A lower bound worked in full for the cyanomethyl cation (H₂CCN⁺), (4e, 4o)

The model geometry is planar C2v, with these bond lengths in Å: C1–C2 1.37; C2–N 1.18; C1–H1, C1–H2 1.10. Angles: C1–C2–N 180°, H1–C1–C2 120°. H is the Coulomb Hamiltonian of 4 electrons in the 4 natural orbitals of a ¹A₁ CASSCF/cc-pVDZ solution, with 8 inner orbitals (7 a₁, 1 b₂) kept full.

Orbitals (C2v labels; main atomic weights):
1 (b₂): in-plane π(C2–N); N 2p 54%, C2 2p 45%
2 (b₁): π(C1–C2, C2–N); C2 2p 52%, N 2p 36%
3 (b₁): mixed π; N 2p 61%, C2 2p 22%
4 (b₂): in-plane π*(C2–N); C2 2p 51%, N 2p 45%

With E_pq = Σ_σ a†_pσ a_qσ, and leaving out the constant energy of the nuclei and inner orbitals, H = Σ h_pq E_pq + ½ Σ (pq|rs)(E_pq E_rs − δ_qr E_ps). The integrals below, rounded to whole millihartrees (mEh), define this finite model, whose lower bounds say nothing about the continuum. Those not related to them by permutation symmetry are zero.
h₁₁ = −2188, h₂₂ = −2126, h₃₃ = −1873, h₄₄ = −1814, h₁₄ = 72, h₂₃ = 138
(11|11) = 538, (22|22) = 471, (33|33) = 533, (44|44) = 569, (11|22) = 456, (11|33) = 479, (11|44) = 539, (22|33) = 476, (22|44) = 467, (33|44) = 499
(12|12) = 18, (13|13) = 15, (14|14) = 165, (23|23) = 151, (24|24) = 14, (34|34) = 19
(11|14) = −54, (11|23) = −69, (12|13) = −6, (12|24) = 1, (12|34) = 16, (13|24) = 13, (13|34) = −9, (14|22) = −5, (14|23) = 124, (14|33) = −69, (14|44) = −43, (22|23) = −23, (23|33) = −87, (23|44) = −54, (24|34) = −2

Enclose its lowest singlet energy E by a trial state and a certificate short enough to check.

Energy bounds are rounded outwards (lower ones down, upper ones up), and floors on eigenvalues and the certificate's constant are rounded down. Gaps come from the printed energies.

The determinant Φ with occupations |2200⟩ has E₀ = 2h₁₁ + 2h₂₂ + (11|11) + (22|22) + 4(11|22) − 2(12|12) = −5831. These orthogonal functions have its spin:
E₃₂E₄₁Φ, with squared norm 4 and coupling to Φ −2(13|24) + 4(14|23) = 470
E₄₁²Φ/2, with coupling to Φ (14|14) = 165, lies −2h₁₁ + 2h₄₄ − (11|11) + (44|44) − 4(11|22) + 4(22|44) + 2(12|12) − 2(24|24) = 831 above it
E₃₂²Φ/2, with coupling to Φ (23|23) = 151
E₃₁²E₄₂²Φ/4, with coupling to Φ 0
On Φ and these, H − E₀ has the lower triangle [0; 470, 4116; 165, 464, 831; 151, 464, 0, 666; 0, 470, 151, 165, 1517]. The coefficients 1, −0.08, −0.15, −0.16, 0.05 give E ≤ −5831 − 92.7886/1.0762 ≤ −5917.21. Full CI, which is numerically exact, gives E ≤ −5920.334, so the correlation energy E₀ − E is 89.334 mEh.

On 4 electrons, H is a sum over pairs of K = (h + h′)/3 + v, where h and h′ act on the pair's two electrons and v is their repulsion. A singlet has on average 3 singlet and 3 triplet pairs. Each costs at least K's lowest eigenvalue for its spin (the D condition). The normalized pair 11 has 2×(−2188)/3 + 538 = −920.7, and 12 has (−2188 − 2126)/3 + 456 ± 18. Here are K's blocks, as rounded lower triangles, each with a floor on its eigenvalues that was proved by exact elimination.
Singlet 11, 14, 22, 23, 33, 44: [−920.7; −42.4, −630.0; 18.0, 1.4, −946.3; −8.5, 29.0, 32.5, −706.0; 15.0, −12.7, 151.0, −58.0, −715.7; 165.0, −26.9, 14.0, −2.8, 19.0, −640.3] ≥ −1032.5
Singlet 12, 13, 24, 34: [−964.0; −29.0, −859.7; 20.0, 140.0, −832.3; 137.0, −54.0, −10.0, −711.0] ≥ −1032.9
Triplet 12, 13, 24, 34: [−1000.0; −17.0, −889.7; −18.0, −108.0, −860.3; −111.0, 36.0, −6.0, −749.0] ≥ −1046.3
Triplet 14, 23: [−960.0; 3.0, −1008.0] ≥ −1008.2
So E ≥ −3×1032.9 − 3×1046.3 = −6237.6, a gap of 355% of the correlation energy.

Holes give the Q condition. The full shell has the Fock elements F₁₁ = −2188 + 538 + 2×456 − 18 + 2×479 − 15 + 2×539 − 165 = 1100, F₂₂ = −2126 + 471 + 2×456 − 18 + 2×476 − 151 + 2×467 − 14 = 960, F₃₃ = −1873 + 533 + 2×479 − 15 + 2×476 − 151 + 2×499 − 19 = 1383, F₄₄ = −1814 + 569 + 2×539 − 165 + 2×467 − 14 + 2×499 − 19 = 1567, F₁₄ = −165 and F₂₃ = −210, and the energy tr(h + F) = −2991. Its 4 holes have −F for h and the same repulsion, and form 3 singlet and 3 triplet pairs.
Singlet 11, 14, 22, 23, 33, 44: [−195.3; 1.4, −185.0; 18.0, 1.4, −169.0; −8.5, 29.0, 66.5, −154.0; 15.0, −12.7, 151.0, −24.0, −389.0; 165.0, 17.0, 14.0, −2.8, 19.0, −475.7] ≥ −553.6
Singlet 12, 13, 24, 34: [−212.7; −5.0, −333.7; 51.0, 140.0, −361.3; 137.0, −23.0, 14.0, −465.3] ≥ −528.0
Triplet 12, 13, 24, 34: [−248.7; 7.0, −363.7; −49.0, −108.0, −389.3; −111.0, 5.0, 18.0, −503.3] ≥ −545.4
Triplet 14, 23: [−515.0; 3.0, −456.0] ≥ −515.2
So E ≥ −2991 − 3×553.6 − 3×545.4 = −6288.0, a gap of 412%.

Subtracting squares first does better. Let γ_pq = ⟨E_pq⟩ and Γ_pq,rs = Σ_στ ⟨a†_pσ a†_qτ a_sτ a_rσ⟩ = Γ_qp,sr = Γ_rs,pq in a real state, so that ⟨H⟩ = Σ h_pq γ_pq + ½ Σ (pr|qs) Γ_pq,rs. ‖B‖² is ⟨B†B⟩ summed over any spin components, and P†_pq = a†_p↑a†_q↓ + a†_q↑a†_p↓ (one term if p = q).
s₁ = ‖E₂₃ + 0.79E₁₄ + 0.34E₃₂ + 0.29E₄₁‖² = 0.0841γ₁₁ + 0.1156γ₂₂ + γ₃₃ + 0.6241γ₄₄ + 0.7082Γ₁₄,₄₁ + 1.1156Γ₂₃,₃₂ + 0.4582Γ₁₁,₄₄ + 1.1172Γ₁₂,₄₃ + 1.7772Γ₁₃,₄₂ + 0.68Γ₂₂,₃₃
s₂ = ‖P†₂₂ + 0.42P†₂₃ + 0.13P†₃₃ + 0.04P†₁₄‖² = 1.3729 − 0.0016γ₁₁ − 1.1764γ₂₂ − 0.1933γ₃₃ − 0.0016γ₄₄ − 0.9492γ₂₃ + 0.0016Γ₁₄,₁₄ + 0.0016Γ₁₄,₄₁ + 0.5Γ₂₂,₂₂ + 0.1764Γ₂₃,₂₃ + 0.1764Γ₂₃,₃₂ + 0.00845Γ₃₃,₃₃ + 0.08Γ₁₄,₂₂ + 0.0336Γ₁₄,₂₃ + 0.0336Γ₁₄,₃₂ + 0.0104Γ₁₄,₃₃ + 0.84Γ₂₂,₂₃ + 0.13Γ₂₂,₃₃ + 0.1092Γ₂₃,₃₃
s₃ = ‖E₂₁ + 0.99E₃₄ + 0.26E₁₂‖² = γ₁₁ + 0.0676γ₂₂ + 0.9801γ₄₄ + 1.0676Γ₁₂,₂₁ + 0.9801Γ₃₄,₄₃ + 0.52Γ₁₁,₂₂ + 1.98Γ₁₃,₂₄ + 0.5148Γ₁₄,₂₃
s₄ = ‖P†₁₁ − 0.29P†₁₄ + 0.22P†₄₄‖² = 1.2166 − 1.0841γ₁₁ − 0.1325γ₄₄ + 0.7076γ₁₄ + 0.5Γ₁₁,₁₁ + 0.0841Γ₁₄,₁₄ + 0.0841Γ₁₄,₄₁ + 0.0242Γ₄₄,₄₄ − 0.58Γ₁₁,₁₄ + 0.22Γ₁₁,₄₄ − 0.1276Γ₁₄,₄₄
s₅ = ‖P†₁₂ + 0.58P†₂₄ − 0.36P†₁₃ + 0.17P†₃₄‖² = 2.9898 − 1.1296γ₁₁ − 1.3364γ₂₂ − 0.1585γ₃₃ − 0.3653γ₄₄ − 1.0376γ₁₄ + 0.5228γ₂₃ + Γ₁₂,₁₂ + Γ₁₂,₂₁ + 0.1296Γ₁₃,₁₃ + 0.1296Γ₁₃,₃₁ + 0.3364Γ₂₄,₂₄ + 0.3364Γ₂₄,₄₂ + 0.0289Γ₃₄,₃₄ + 0.0289Γ₃₄,₄₃ − 0.72Γ₁₂,₁₃ + 1.16Γ₁₂,₂₄ − 0.72Γ₁₂,₃₁ + 0.34Γ₁₂,₃₄ + 1.16Γ₁₂,₄₂ + 0.34Γ₁₂,₄₃ − 0.4176Γ₁₃,₂₄ − 0.1224Γ₁₃,₃₄ − 0.4176Γ₁₃,₄₂ − 0.1224Γ₁₃,₄₃ + 0.1972Γ₂₄,₃₄ + 0.1972Γ₂₄,₄₃
s₆ = ‖E₁₄ − 0.21E₃₃ + 0.16E₃₂ + 0.16E₄₁‖² = 0.0256γ₁₁ + 0.0256γ₂₂ + 0.0441γ₃₃ + γ₄₄ − 0.0672γ₂₃ + 1.0256Γ₁₄,₄₁ + 0.0256Γ₂₃,₃₂ + 0.0441Γ₃₃,₃₃ + 0.32Γ₁₁,₄₄ + 0.32Γ₁₂,₄₃ + 0.0512Γ₁₃,₄₂ − 0.4872Γ₁₃,₄₃ − 0.0672Γ₂₃,₃₃
s₇ = ‖E₂₄ + 0.99E₁₃ − 0.28E₂₁ + 0.1E₃₁‖² = 0.0884γ₁₁ + 0.9801γ₃₃ + γ₄₄ − 0.56γ₁₄ + 0.0784Γ₁₂,₂₁ + 0.9901Γ₁₃,₃₁ + Γ₂₄,₄₂ − 0.5544Γ₁₁,₂₃ + 0.198Γ₁₁,₃₃ − 0.56Γ₁₂,₂₄ − 0.056Γ₁₂,₃₁ + 0.2Γ₁₂,₃₄ + 1.98Γ₁₄,₃₂
s₈ = ‖E₁₃ − 0.92E₂₄ + 0.25E₂₁ + 0.02E₃₁‖² = 0.0629γ₁₁ + γ₃₃ + 0.8464γ₄₄ − 0.46γ₁₄ + 0.0625Γ₁₂,₂₁ + 1.0004Γ₁₃,₃₁ + 0.8464Γ₂₄,₄₂ + 0.5Γ₁₁,₂₃ + 0.04Γ₁₁,₃₃ − 0.46Γ₁₂,₂₄ + 0.01Γ₁₂,₃₁ − 0.0368Γ₁₂,₃₄ − 1.84Γ₁₄,₃₂
s₉ = ‖P†₁₃ + 0.58P†₁₂ − 0.38P†₂₄ + 0.06P†₃₄‖² = 2.9688 − 1.3364γ₁₁ − 0.4808γ₂₂ − 1.0036γ₃₃ − 0.148γ₄₄ + 0.3208γ₁₄ − 1.1144γ₂₃ + 0.3364Γ₁₂,₁₂ + 0.3364Γ₁₂,₂₁ + Γ₁₃,₁₃ + Γ₁₃,₃₁ + 0.1444Γ₂₄,₂₄ + 0.1444Γ₂₄,₄₂ + 0.0036Γ₃₄,₃₄ + 0.0036Γ₃₄,₄₃ + 1.16Γ₁₂,₁₃ − 0.4408Γ₁₂,₂₄ + 1.16Γ₁₂,₃₁ + 0.0696Γ₁₂,₃₄ − 0.4408Γ₁₂,₄₂ + 0.0696Γ₁₂,₄₃ − 0.76Γ₁₃,₂₄ + 0.12Γ₁₃,₃₄ − 0.76Γ₁₃,₄₂ + 0.12Γ₁₃,₄₃ − 0.0456Γ₂₄,₃₄ − 0.0456Γ₂₄,₄₃
s₁₀ = ‖P†₂₃ − 0.38P†₂₂ − 0.31P†₃₃ − 0.03P†₁₄‖² = 2.2423 − 0.0009γ₁₁ − 1.1444γ₂₂ − 1.0961γ₃₃ − 0.0009γ₄₄ + 1.38γ₂₃ + 0.0009Γ₁₄,₁₄ + 0.0009Γ₁₄,₄₁ + 0.0722Γ₂₂,₂₂ + Γ₂₃,₂₃ + Γ₂₃,₃₂ + 0.04805Γ₃₃,₃₃ + 0.0228Γ₁₄,₂₂ − 0.06Γ₁₄,₂₃ − 0.06Γ₁₄,₃₂ + 0.0186Γ₁₄,₃₃ − 0.76Γ₂₂,₂₃ + 0.1178Γ₂₂,₃₃ − 0.62Γ₂₃,₃₃

In ⟨H⟩ − 162.8s₁ − 110s₂ − 28.1s₃ − 117s₄ − 24s₅ − 133.7s₆ − 27s₇ − 12s₈ − 8s₉ − 7s₁₀, these coefficients change:
constant: −1.3729×110 − 1.2166×117 − 2.9898×24 − 2.9688×8 − 2.2423×7 ≥ −404.57
γ₁₁: −2188 − 0.0841×162.8 + 0.0016×110 − 28.1 + 1.0841×117 + 1.1296×24 − 0.0256×133.7 − 0.0884×27 − 0.0629×12 + 1.3364×8 + 0.0009×7 ≈ −2071.53
γ₂₂: −2126 − 0.1156×162.8 + 1.1764×110 − 0.0676×28.1 + 1.3364×24 − 0.0256×133.7 + 0.4808×8 + 1.1444×7 ≈ −1976.81
γ₃₃: −1873 − 162.8 + 0.1933×110 + 0.1585×24 − 0.0441×133.7 − 0.9801×27 − 12 + 1.0036×8 + 1.0961×7 ≈ −2039.39
γ₄₄: −1814 − 0.6241×162.8 + 0.0016×110 − 0.9801×28.1 + 0.1325×117 + 0.3653×24 − 133.7 − 27 − 0.8464×12 + 0.148×8 + 0.0009×7 ≈ −2088.37
γ₁₄: 144 − 0.7076×117 + 1.0376×24 + 0.56×27 + 0.46×12 − 0.3208×8 ≈ 104.19
γ₂₃: 276 + 0.9492×110 − 0.5228×24 + 0.0672×133.7 + 1.1144×8 − 1.38×7 ≈ 376.1
Γ₁₁,₁₁: 269 − 0.5×117 = 210.5
Γ₁₂,₁₂: 456 − 24 − 0.3364×8 ≈ 429.31
Γ₁₂,₂₁: 18 − 1.0676×28.1 − 24 − 0.0784×27 − 0.0625×12 − 0.3364×8 ≈ −41.56
Γ₁₃,₁₃: 479 − 0.1296×24 − 8 ≈ 467.89
Γ₁₃,₃₁: 15 − 0.1296×24 − 0.9901×27 − 1.0004×12 − 8 ≈ −34.85
Γ₁₄,₁₄: 539 − 0.0016×110 − 0.0841×117 − 0.0009×7 ≈ 528.98
Γ₁₄,₄₁: 165 − 0.7082×162.8 − 0.0016×110 − 0.0841×117 − 1.0256×133.7 − 0.0009×7 ≈ −97.44
Γ₂₂,₂₂: 235.5 − 0.5×110 − 0.0722×7 ≈ 179.99
Γ₂₃,₂₃: 476 − 0.1764×110 − 7 ≈ 449.6
Γ₂₃,₃₂: 151 − 1.1156×162.8 − 0.1764×110 − 0.0256×133.7 − 7 ≈ −60.45
Γ₂₄,₂₄: 467 − 0.3364×24 − 0.1444×8 ≈ 457.77
Γ₂₄,₄₂: 14 − 0.3364×24 − 27 − 0.8464×12 − 0.1444×8 ≈ −32.39
Γ₃₃,₃₃: 266.5 − 0.00845×110 − 0.0441×133.7 − 0.04805×7 ≈ 259.34
Γ₃₄,₃₄: 499 − 0.0289×24 − 0.0036×8 ≈ 498.28
Γ₃₄,₄₃: 19 − 0.9801×28.1 − 0.0289×24 − 0.0036×8 ≈ −9.26
Γ₄₄,₄₄: 284.5 − 0.0242×117 ≈ 281.67
Γ₁₁,₁₄: −108 + 0.58×117 = −40.14
Γ₁₁,₂₂: 18 − 0.52×28.1 ≈ 3.39
Γ₁₁,₂₃: −12 + 0.5544×27 − 0.5×12 ≈ −3.03
Γ₁₁,₃₃: 15 − 0.198×27 − 0.04×12 ≈ 9.17
Γ₁₁,₄₄: 165 − 0.4582×162.8 − 0.22×117 − 0.32×133.7 ≈ 21.88
Γ₁₂,₁₃: −138 + 0.72×24 − 1.16×8 = −130
Γ₁₂,₂₄: 2 − 1.16×24 + 0.56×27 + 0.46×12 + 0.4408×8 ≈ −1.67
Γ₁₂,₃₁: −12 + 0.72×24 + 0.056×27 − 0.01×12 − 1.16×8 ≈ −2.61
Γ₁₂,₃₄: 26 − 0.34×24 − 0.2×27 + 0.0368×12 − 0.0696×8 ≈ 12.32
Γ₁₂,₄₂: −10 − 1.16×24 + 0.4408×8 ≈ −34.31
Γ₁₂,₄₃: 248 − 1.1172×162.8 − 0.34×24 − 0.32×133.7 − 0.0696×8 ≈ 14.62
Γ₁₃,₂₄: 32 − 1.98×28.1 + 0.4176×24 + 0.76×8 ≈ −7.54
Γ₁₃,₃₄: −18 + 0.1224×24 − 0.12×8 ≈ −16.02
Γ₁₃,₄₂: 248 − 1.7772×162.8 + 0.4176×24 − 0.0512×133.7 + 0.76×8 ≈ −32.07
Γ₁₃,₄₃: −138 + 0.1224×24 + 0.4872×133.7 − 0.12×8 ≈ −70.88
Γ₁₄,₂₂: 2 − 0.08×110 − 0.0228×7 ≈ −6.96
Γ₁₄,₂₃: 32 − 0.0336×110 − 0.5148×28.1 + 0.06×7 ≈ 14.26
Γ₁₄,₃₂: 26 − 0.0336×110 − 1.98×27 + 1.84×12 + 0.06×7 ≈ −8.66
Γ₁₄,₃₃: −18 − 0.0104×110 − 0.0186×7 ≈ −19.27
Γ₁₄,₄₄: −86 + 0.1276×117 ≈ −71.07
Γ₂₂,₂₃: −46 − 0.84×110 + 0.76×7 = −133.08
Γ₂₂,₃₃: 151 − 0.68×162.8 − 0.13×110 − 0.1178×7 ≈ 25.17
Γ₂₃,₃₃: −174 − 0.1092×110 + 0.0672×133.7 + 0.62×7 ≈ −172.69
Γ₂₄,₃₄: −108 − 0.1972×24 + 0.0456×8 ≈ −112.37
Γ₂₄,₄₃: −4 − 0.1972×24 + 0.0456×8 ≈ −8.37
Sharing each, unrounded, among its equal moments gives new integrals, and a new K.
Singlet 11, 14, 22, 23, 33, 44: [−960.02; −3.83, −955.09; 3.39, −4.92, −957.88; −2.14, 2.80, −5.45, −949.58; 9.17, −13.63, 25.17, −33.46, −840.92; 21.88, −25.70, 14.00, −2.83, 19.00, −828.91] ≥ −964.10
Singlet 12, 13, 24, 34: [−961.70; −3.62, −937.27; −0.63, −19.80, −929.67; 13.47, −26.09, 2.32, −886.90] ≥ −964.10
Triplet 12, 13, 24, 34: [−878.58; −1.01, −867.57; −1.04, 12.27, −864.90; −1.15, 10.07, 10.68, −868.38] ≥ −878.72
Triplet 14, 23: [−760.21; 11.46, −828.69] ≥ −830.56
So E ≥ −404.57 − 3×964.10 − 3×878.72 = −5933.03, a gap of 14%, and with the short trial state −5933.03 ≤ E ≤ −5917.21.

What each square buys, with the weights optimized afresh each time:
square | E ≥ with those up to it | E ≥ with all but it
s₁ | −6080.7 | −6183
s₂ | −6039.1 | −6004.7
s₃ | −5985.7 | −5977.5
s₄ | −5974.0 | −5972.9
s₅ | −5969.5 | −5964.7
s₆ | −5953.9 | −5967.2
s₇ | −5939.5 | −5948.8
s₈ | −5935.4 | −5939.0
s₉ | −5934.2 | −5935.4
s₁₀ | −5932.7 | −5934.2

A semidefinite program over all squares of aa, a†a† and a†a (DQG) certifies −5924.13 (a gap of 4.2%, in 0.01 s). Adding T1 and T2′, the sums of two squares of cubic operators whose three-electron terms cancel, gives −5921.284 (a gap of 1.1%, in 0.04 s).